Choosing among the T1 and T2′ conditions

Example 1: MgN⁺ at 1.72 Å (triplet), in 6-31G

MgN⁺, with its nuclei 1.72 Å apart along z. We keep 6 electrons in 16 localized ROHF/6-31G orbitals of the triplet, and freeze 12 core electrons. Filled in Hartree–Fock: 1 = σ(Mg–N), 2 = sp(N). Half filled: 3 = px(N), 4 = py(N). Empty: 5 = sp(Mg), 6 = px(Mg), 7 = py(Mg), 8 = σ*(Mg–N). Outer (empty, and beyond the valence shells): 9–12 = s, px, py, pz on Mg; 13–16 = s, px, py, pz on N.

H is the Hamiltonian in these orbitals, defined by its integrals rounded to doubles, and E₀ is its lowest triplet energy, in this finite basis and not the continuum. Energies are in millihartree, measured from the Hartree–Fock energy, rounded to −253.64215 hartree. Hartree–Fock means the solution that our iterations reach, which need not be the lowest. Bounds are proved, rounding errors included, and other numbers are only computed. The bounds are rounded outwards, and the windows between them come from the printed numbers. A solve can stop short of its optimum, usually by under 0.1 millihartree, so two solves of the same program can differ slightly.

A lower bound L comes from a semidefinite program that writes H − L as a sum of squares, plus terms that vanish at this electron number and spin. The P, Q and G conditions supply the squares O†O in which O is a sum of terms a_p a_q (P), of terms a†_p a†_q (Q), or of terms a†_p a_q and a constant (G). The T2′ condition supplies (C + u)†(C + u) + (C + v)(C + v)†, whose three-body parts cancel. Here C is a sum of cubic terms a†_p a_q a_r, and u and v are sums of single annihilators. The T1 condition supplies C†C + CC† with C a sum of terms a_p a_q a_r. We take the state with S_z = S, and call cubic terms doublet or quartet as they change S_z by ½ or 3/2. The quartet part of T2′ has no u or v, so it is plain T2. The dual program minimizes the energy over one- and two-electron density matrices that give the vanishing terms a zero mean and no allowed square a negative one. No real state need have these relaxed density matrices. A square's mean is a quadratic form in its coefficients, so each condition says that this form's matrix has no negative eigenvalue. To write it, we normal-order the terms with respect to Hartree–Fock, and count distinct products of spin-orbital operators as orthonormal.

An upper bound comes from a trial state, for which we try two or more choices of orbitals and starting point, suggested by a rough solve with the whole T2′ doublet, and keep the most promising. Apart from the bound, we compute the state's second-order perturbation correction, from a random sample of its terms if there are too many to sum.

A selected-CI trial state of about 20,000 determinants in natural orbitals gives E₀ ≤ −90.58, and second-order perturbation theory would lower its energy by less than 0.01. P, Q and G give E₀ ≥ −101.42, so the window between the bounds is 10.84 wide.

P, Q, G and the whole T2′ doublet give E₀ ≥ −90.95, a window of 0.37. With all of T1 and the T2 quartet as well, E₀ ≥ −90.94, a window of 0.36.

In full, the cubic conditions have 3840 rows (T1 doublet), 1120 rows (T1 quartet), 12032 rows (T2′ doublet) and 3840 rows (T2 quartet), one for each independent cubic term. We now start again without them, and add only some at a time, chosen by where their three orbital indices lie. Each round tries several additions, and keeps the one that gains most per new row. We stop after nine rounds, or sooner if we have fewer than four additions to try, or if what is left to gain is under 3% of the rise from our first bound to the whole T2′ doublet's. The sets of orbitals are these.
set | what it holds | orbitals
occupied | the filled and half-filled orbitals | 1–4
empty | the empty orbitals | 5–16
Mg | the orbitals that involve Mg | 1, 5–12
correlated | the half-filled orbitals and those whose occupation changes most in the trial state | 1–5, 8

Before trying a change, we find the lowest and the fifth-lowest eigenvalue of the enlarged matrix at the present relaxed density matrices, in thousandths. A negative eigenvalue is a violation, and any above −0.05 is shown as 0.

For each cubic condition we consider all its rows, those with a repeated index, and those with at least one, two or three indices in each set. A round's candidates are the ones that would add at least 20 rows and at least 25% to our cubic rows, with only one of each size for each condition. If there are more than nine, we make a quick estimate of the lowest eigenvalue with each, and try the six with the lowest ratio of that to √(new rows), and three others at random.

Round 1. We try 9 of the 54 candidates.
addition | new rows | lowest eigenvalue | fifth
(a) T1 quartet, all three indices in the Mg set | 168 | 0 | 0
(b) T1 quartet, in full | 1120 | −1.4 | −0.3
(c) T2′ doublet, at least two indices in the occupied set | 1856 | −4.6 | −3.4
(d) T2′ doublet, at least one index in the occupied set | 6992 | −10.0 | −6.4
(e) T2′ doublet, at least two indices in the correlated set | 3792 | −7.8 | −5.6
(f) T2′ doublet, at least one index in the correlated set | 9132 | −10.4 | −7.1
(g) T2 quartet, at least two indices in the occupied set | 576 | −3.5 | −1.3
(h) T2 quartet, at least one index in the occupied set | 2256 | −4.4 | −2.6
(i) T2 quartet, at least two indices in the correlated set | 1200 | −4.3 | −2.3
Gains (here and below, from the unrounded bounds), largest first: (f) 10.3, (d) 10.0, (e) 8.6, (c) 4.2, (h) 2.8, (i) 1.6, (g) 0.57, (b) 0.12, (a) 0.00.
We add (e), which gives E₀ ≥ −92.84, a window of 2.26.

Round 2, with 3792 rows of T2′ doublet. We try 9 of the 30 candidates.
addition | new rows | lowest eigenvalue | fifth
(a) T1 doublet, at least two indices in the Mg set | 2286 | 0 | 0
(b) T1 doublet, in full | 3840 | −0.7 | −0.2
(c) T2′ doublet, at least one index in the occupied set | 3560 | −1.6 | −0.9
(d) T2′ doublet, in full | 8240 | −1.8 | −1.0
(e) T2′ doublet, at least one index in the Mg set | 7644 | −1.1 | −0.8
(f) T2′ doublet, at least one index in the correlated set | 5340 | −1.7 | −0.9
(g) T2′ doublet, a repeated index | 1220 | −0.9 | −0.5
(h) T2 quartet, at least one index in the occupied set | 2256 | −0.3 | −0.2
(i) T2 quartet, at least two indices in the correlated set | 1200 | −0.3 | 0
Gains, largest first: (d) 1.9, (f) 1.8, (e) 1.7, (c) 1.6, (g) 1.0, (a) 0.00, (b) 0.00, (h) 0.00, (i) 0.00.
We add (g), which gives E₀ ≥ −91.81, a window of 1.23.

Round 3, with 5012 rows of T2′ doublet. We try 9 of the 22 candidates.
addition | new rows | lowest eigenvalue | fifth
(a) T1 doublet, at least one index in the empty set | 3792 | −0.1 | −0.1
(b) T1 doublet, at least two indices in the Mg set | 2286 | 0 | 0
(c) T1 doublet, in full | 3840 | −0.1 | −0.1
(d) T2′ doublet, all three indices in the empty set | 3780 | −0.2 | −0.1
(e) T2′ doublet, in full | 7020 | −0.7 | −0.5
(f) T2′ doublet, at least two indices in the Mg set | 4356 | −0.3 | −0.1
(g) T2′ doublet, at least one index in the Mg set | 6624 | −0.5 | −0.3
(h) T2′ doublet, at least one index in the correlated set | 4860 | −0.7 | −0.4
(i) T2 quartet, at least one index in the empty set | 3792 | −0.2 | 0
Gains, largest first: (e) 0.87, (h) 0.82, (g) 0.75, (f) 0.38, (d) 0.30, (a) 0.00, (b) 0.00, (c) 0.00, (i) 0.00.
We add (h), which gives E₀ ≥ −90.98, a window of 0.40.

Example 2: CN⁺ at 2.10 Å (triplet), in 6-31G

The definitions and methods carry over from above, with every symbol now referring to this example.

CN⁺, with its nuclei 2.10 Å apart along z. We keep 8 electrons in 16 localized ROHF/6-31G orbitals of the triplet, and freeze 4 core electrons. Filled in Hartree–Fock: 1 = s(C), 2 = s(N), 3 = px(N). Half filled: 4 = σ(C–N), 5 = πy(C–N). Empty: 6 = px(C), 7 = πy*(C–N), 8 = σ*(C–N). Outer (empty, and beyond the valence shells): 9–12 = s, px, py, pz on C; 13–16 = s, px, py, pz on N.

Energies are in millihartree, measured from the Hartree–Fock energy, rounded to −91.49363 hartree.

A selected-CI trial state of about 360,000 determinants in atom-centred orbitals gives E₀ ≤ −286.9, and second-order perturbation theory would lower its energy by less than 0.01. P, Q and G give E₀ ≥ −351.6, so the window between the bounds is 64.7 wide.

P, Q, G and the whole T2′ doublet give E₀ ≥ −300.5, a window of 13.6. With all of T1 and the T2 quartet as well, E₀ ≥ −300.3, a window of 13.4.

In full, the cubic conditions have 3840 rows (T1 doublet), 1120 rows (T1 quartet), 12032 rows (T2′ doublet) and 3840 rows (T2 quartet), one for each independent cubic term. The sets of orbitals are these.
set | what it holds | orbitals
occupied | the filled and half-filled orbitals | 1–5
empty | the empty orbitals | 6–16
C | the orbitals that involve C | 1, 4–12
correlated | the half-filled orbitals and those whose occupation changes most in the trial state | 3–5, 8

Round 1. We try 9 of the 53 candidates.
addition | new rows | lowest eigenvalue | fifth
(a) T1 doublet, all three indices in the C set | 900 | −30.5 | −21.9
(b) T1 doublet, all three indices in the correlated set | 48 | 0 | 0
(c) T2′ doublet, all three indices in the occupied set | 350 | −23.0 | −10.8
(d) T2′ doublet, at least two indices in the occupied set | 2770 | −57.5 | −37.1
(e) T2′ doublet, all three indices in the C set | 2900 | −55.3 | −38.1
(f) T2′ doublet, at least one index in the correlated set | 6992 | −79.2 | −49.0
(g) T2′ doublet, a repeated index | 1952 | −46.3 | −28.5
(h) T2 quartet, at least one index in the C set | 3660 | −33.0 | −17.0
(i) T2 quartet, at least two indices in the correlated set | 576 | −9.8 | −1.2
Gains (here and below, from the unrounded bounds), largest first: (f) 31.8, (d) 18.8, (e) 15.5, (g) 10.7, (h) 7.7, (a) 3.3, (c) 1.9, (i) 0.06, (b) 0.00.
We add (d), which gives E₀ ≥ −332.8, a window of 45.9.

Round 2, with 2770 rows of T2′ doublet. We try 9 of the 34 candidates.
addition | new rows | lowest eigenvalue | fifth
(a) T1 doublet, at least two indices in the empty set | 2970 | 0 | 0
(b) T1 quartet, at least two indices in the C set | 780 | 0 | 0
(c) T2′ doublet, at least one index in the occupied set | 5390 | −32.5 | −21.6
(d) T2′ doublet, all three indices in the C set | 2282 | −33.9 | −19.5
(e) T2′ doublet, at least two indices in the C set | 6398 | −38.4 | −23.4
(f) T2′ doublet, at least one index in the C set | 8806 | −39.1 | −24.5
(g) T2′ doublet, at least one index in the correlated set | 4582 | −27.8 | −20.0
(h) T2′ doublet, a repeated index | 1342 | −28.8 | −15.8
(i) T2 quartet, at least one index in the C set | 3660 | −8.7 | −3.4
Gains, largest first: (f) 31.3, (c) 26.8, (e) 24.5, (g) 20.7, (d) 16.3, (h) 13.6, (i) 1.5, (a) 0.04, (b) 0.04.
We add (h), which gives E₀ ≥ −319.2, a window of 32.3.

Round 3, with 4112 rows of T2′ doublet. We try 9 of the 26 candidates.
addition | new rows | lowest eigenvalue | fifth
(a) T1 doublet, at least one index in the occupied set | 2630 | −8.5 | −3.4
(b) T1 doublet, at least one index in the empty set | 3740 | −9.2 | −2.0
(c) T1 doublet, at least two indices in the C set | 2640 | −9.4 | −1.5
(d) T1 doublet, in full | 3840 | −9.5 | −4.0
(e) T2′ doublet, at least one index in the occupied set | 4950 | −12.5 | −9.2
(f) T2′ doublet, all three indices in the C set | 1764 | −10.9 | −6.9
(g) T2′ doublet, at least two indices in the C set | 5544 | −13.2 | −8.7
(h) T2′ doublet, at least one index in the correlated set | 4140 | −11.4 | −9.0
(i) T2 quartet, in full | 3840 | −4.9 | −1.1
Gains, largest first: (e) 16.8, (h) 13.4, (g) 12.8, (f) 7.6, (d) 1.6, (b) 1.2, (i) 0.55, (c) 0.49, (a) 0.29.
We add (f), which gives E₀ ≥ −311.6, a window of 24.7.

Round 4, with 5876 rows of T2′ doublet. We try 9 of the 20 candidates.
addition | new rows | lowest eigenvalue | fifth
(a) T1 doublet, at least one index in the occupied set | 2630 | −7.6 | −1.5
(b) T1 doublet, at least two indices in the empty set | 2970 | 0 | 0
(c) T1 doublet, at least one index in the empty set | 3740 | −7.7 | −1.5
(d) T1 doublet, at least two indices in the C set | 2640 | −8.0 | −0.2
(e) T1 doublet, at least one index in the C set | 3660 | −8.1 | −1.5
(f) T1 doublet, in full | 3840 | −8.1 | −2.3
(g) T2′ doublet, all three indices in the empty set | 2340 | −1.5 | −1.0
(h) T2′ doublet, at least one index in the C set | 5868 | −5.2 | −4.1
(i) T2′ doublet, at least one index in the correlated set | 3006 | −4.8 | −3.3
Gains, largest first: (h) 10.5, (i) 8.1, (g) 2.3, (f) 1.3, (c) 0.96, (e) 0.32, (a) 0.31, (d) 0.22, (b) 0.03.
We add (i), which gives E₀ ≥ −303.5, a window of 16.6.

Round 5, with 8882 rows of T2′ doublet. We try 9 of the 16 candidates.
addition | new rows | lowest eigenvalue | fifth
(a) T1 doublet, at least one index in the occupied set | 2630 | −6.0 | −1.1
(b) T1 doublet, at least two indices in the empty set | 2970 | 0 | 0
(c) T1 doublet, at least one index in the empty set | 3740 | −6.1 | −1.2
(d) T1 doublet, at least two indices in the C set | 2640 | −6.4 | −0.1
(e) T1 doublet, at least one index in the C set | 3660 | −6.4 | −1.0
(f) T1 doublet, in full | 3840 | −6.4 | −1.5
(g) T2′ doublet, in full | 3150 | −2.1 | −1.3
(h) T2 quartet, at least two indices in the C set | 2640 | −0.2 | 0
(i) T2 quartet, at least one index in the C set | 3660 | −0.8 | −0.3
Gains, largest first: (g) 3.0, (f) 0.69, (c) 0.54, (a) 0.16, (e) 0.14, (d) 0.08, (b) 0.01, (i) 0.01, (h) 0.00.
We add (g), which gives E₀ ≥ −300.5, a window of 13.6.

Example 3: MgBe⁻ at 5.65 Å (doublet), in 6-31G

The definitions and methods carry over from above, with every symbol now referring to this example.

MgBe⁻, with its nuclei 5.65 Å apart along z. We keep 5 electrons in 16 localized ROHF/6-31G orbitals of the doublet, and freeze 12 core electrons. Filled in Hartree–Fock: 1 = s(Mg), 2 = s(Be). Half filled: 3 = px(Mg). Empty: 4 = py(Mg), 5 = pz(Mg), 6 = py(Be), 7 = px(Be), 8 = pz(Be). Outer (empty, and beyond the valence shells): 9–12 = s, px, py, pz on Mg; 13–16 = s, px, py, pz on Be.

H is the Hamiltonian in these orbitals, defined by its integrals rounded to doubles, and E₀ is its lowest doublet energy, in this finite basis and not the continuum. Energies are in millihartree, measured from the Hartree–Fock energy, rounded to −214.12300 hartree.

A selected-CI trial state of about 16,000 determinants in natural orbitals gives E₀ ≤ −77.48, and second-order perturbation theory would lower its energy by less than 0.01. P, Q and G give E₀ ≥ −92.43, so the window between the bounds is 14.95 wide.

P, Q, G and the whole T2′ doublet give E₀ ≥ −81.89, a window of 4.41. With all of T1 and the T2 quartet as well, E₀ ≥ −81.36, a window of 3.88.

In full, the cubic conditions have 3840 rows (T1 doublet), 1120 rows (T1 quartet), 12032 rows (T2′ doublet) and 3840 rows (T2 quartet), one for each independent cubic term. The sets of orbitals are these.
set | what it holds | orbitals
occupied | the filled and half-filled orbitals | 1–3
Mg | the orbitals that involve Mg | 1, 3–5, 9–12
valence | the valence orbitals | 1–8
correlated | the half-filled orbitals and those whose occupation changes most in the trial state | 1–3, 5, 8, 12

Round 1. We try 9 of the 40 candidates.
addition | new rows | lowest eigenvalue | fifth
(a) T1 doublet, at least two indices in the occupied set | 330 | −2.2 | 0
(b) T1 quartet, in full | 1120 | −4.7 | −0.8
(c) T2′ doublet, at least one index in the occupied set | 5610 | −74.0 | −18.3
(d) T2′ doublet, all three indices in the valence set | 1472 | −67.1 | −29.5
(e) T2′ doublet, at least two indices in the valence set | 6016 | −76.1 | −34.2
(f) T2′ doublet, at least two indices in the correlated set | 3792 | −21.0 | −19.4
(g) T2′ doublet, at least one index in the correlated set | 9132 | −77.6 | −34.6
(h) T2′ doublet, a repeated index | 1952 | −53.3 | −20.7
(i) T2 quartet, all three indices in the correlated set | 180 | −14.7 | −4.4
Gains (here and below, from the unrounded bounds), largest first: (g) 9.9, (e) 8.5, (c) 7.9, (h) 5.3, (d) 4.8, (f) 2.4, (i) 0.10, (a) 0.01, (b) 0.01.
We add (d), which gives E₀ ≥ −87.67, a window of 10.19.

Round 2, with 1472 rows of T2′ doublet. We try 9 of the 32 candidates.
addition | new rows | lowest eigenvalue | fifth
(a) T1 doublet, at least one index in the occupied set | 1812 | −11.4 | 0
(b) T2′ doublet, all three indices in the Mg set | 1296 | −14.4 | −3.9
(c) T2′ doublet, at least one index in the Mg set | 9264 | −17.4 | −6.9
(d) T2 quartet, at least one index in the occupied set | 1812 | −14.6 | −4.8
(e) T2 quartet, all three indices in the valence set | 448 | −12.1 | −5.0
(f) T2 quartet, at least two indices in the valence set | 1920 | −15.2 | −6.8
(g) T2 quartet, at least one index in the valence set | 3392 | −15.5 | −6.9
(h) T2 quartet, at least two indices in the correlated set | 1200 | −14.9 | −5.0
(i) T2 quartet, a repeated index | 480 | −13.3 | −4.0
Gains, largest first: (c) 4.3, (b) 2.6, (g) 1.6, (f) 0.85, (d) 0.71, (h) 0.58, (i) 0.51, (e) 0.27, (a) 0.03.
We add (b), which gives E₀ ≥ −85.10, a window of 7.62.

Round 3, with 2768 rows of T2′ doublet. We try 9 of the 22 candidates.
addition | new rows | lowest eigenvalue | fifth
(a) T1 doublet, at least one index in the occupied set | 1812 | −10.8 | 0
(b) T1 doublet, at least two indices in the valence set | 1920 | −10.9 | 0
(c) T1 doublet, at least two indices in the correlated set | 1200 | −7.5 | 0
(d) T1 quartet, at least one index in the correlated set | 880 | 0 | 0
(e) T2 quartet, at least one index in the occupied set | 1812 | −10.3 | −3.6
(f) T2 quartet, at least two indices in the valence set | 1920 | −11.3 | −5.2
(g) T2 quartet, at least one index in the valence set | 3392 | −11.5 | −5.5
(h) T2 quartet, at least two indices in the correlated set | 1200 | −10.6 | −3.4
(i) T2 quartet, at least one index in the correlated set | 2940 | −11.5 | −4.7
Gains, largest first: (g) 0.92, (i) 0.78, (f) 0.55, (e) 0.33, (h) 0.25, (b) 0.06, (a) 0.05, (c) 0.03, (d) 0.00.
We add (f), which gives E₀ ≥ −84.56, a window of 7.08.

Round 4, with 2768 rows of T2′ doublet and 1920 rows of T2 quartet. We try 9 of the 16 candidates.
addition | new rows | lowest eigenvalue | fifth
(a) T1 doublet, at least one index in the occupied set | 1812 | −7.2 | 0
(b) T1 doublet, at least two indices in the valence set | 1920 | −7.2 | 0
(c) T1 doublet, at least one index in the valence set | 3392 | −7.8 | 0
(d) T1 doublet, at least one index in the correlated set | 2940 | −7.3 | 0
(e) T1 doublet, in full | 3840 | −7.8 | 0
(f) T2′ doublet, at least one index in the occupied set | 3784 | −6.8 | −1.8
(g) T2′ doublet, at least two indices in the correlated set | 2196 | −3.1 | −1.4
(h) T2 quartet, at least one index in the valence set | 1472 | −1.2 | −0.9
(i) T2 quartet, at least one index in the correlated set | 1206 | −1.2 | −0.6
Gains, largest first: (f) 1.9, (g) 0.85, (h) 0.38, (i) 0.32, (a) 0.04, (c) 0.04, (d) 0.04, (e) 0.04, (b) 0.03.
We add (f), which gives E₀ ≥ −82.62, a window of 5.14.

Round 5, with 6552 rows of T2′ doublet and 1920 rows of T2 quartet.
addition | new rows | lowest eigenvalue | fifth
(a) T1 doublet, at least one index in the valence set | 3392 | −8.2 | 0
(b) T1 doublet, at least one index in the correlated set | 2940 | −7.7 | 0
(c) T1 doublet, in full | 3840 | −8.2 | 0
(d) T2′ doublet, at least two indices in the Mg set | 2124 | −0.6 | −0.2
(e) T2′ doublet, at least one index in the Mg set | 4572 | −0.8 | −0.4
(f) T2′ doublet, at least one index in the valence set | 4184 | −1.1 | −0.7
(g) T2′ doublet, at least one index in the correlated set | 2826 | −1.0 | −0.5
(h) T2′ doublet, in full | 5480 | −1.1 | −0.7
Gains, largest first: (h) 1.0, (f) 0.97, (g) 0.61, (e) 0.49, (d) 0.31, (a) 0.03, (b) 0.03, (c) 0.03.
We add (f), which gives E₀ ≥ −81.65, a window of 4.17.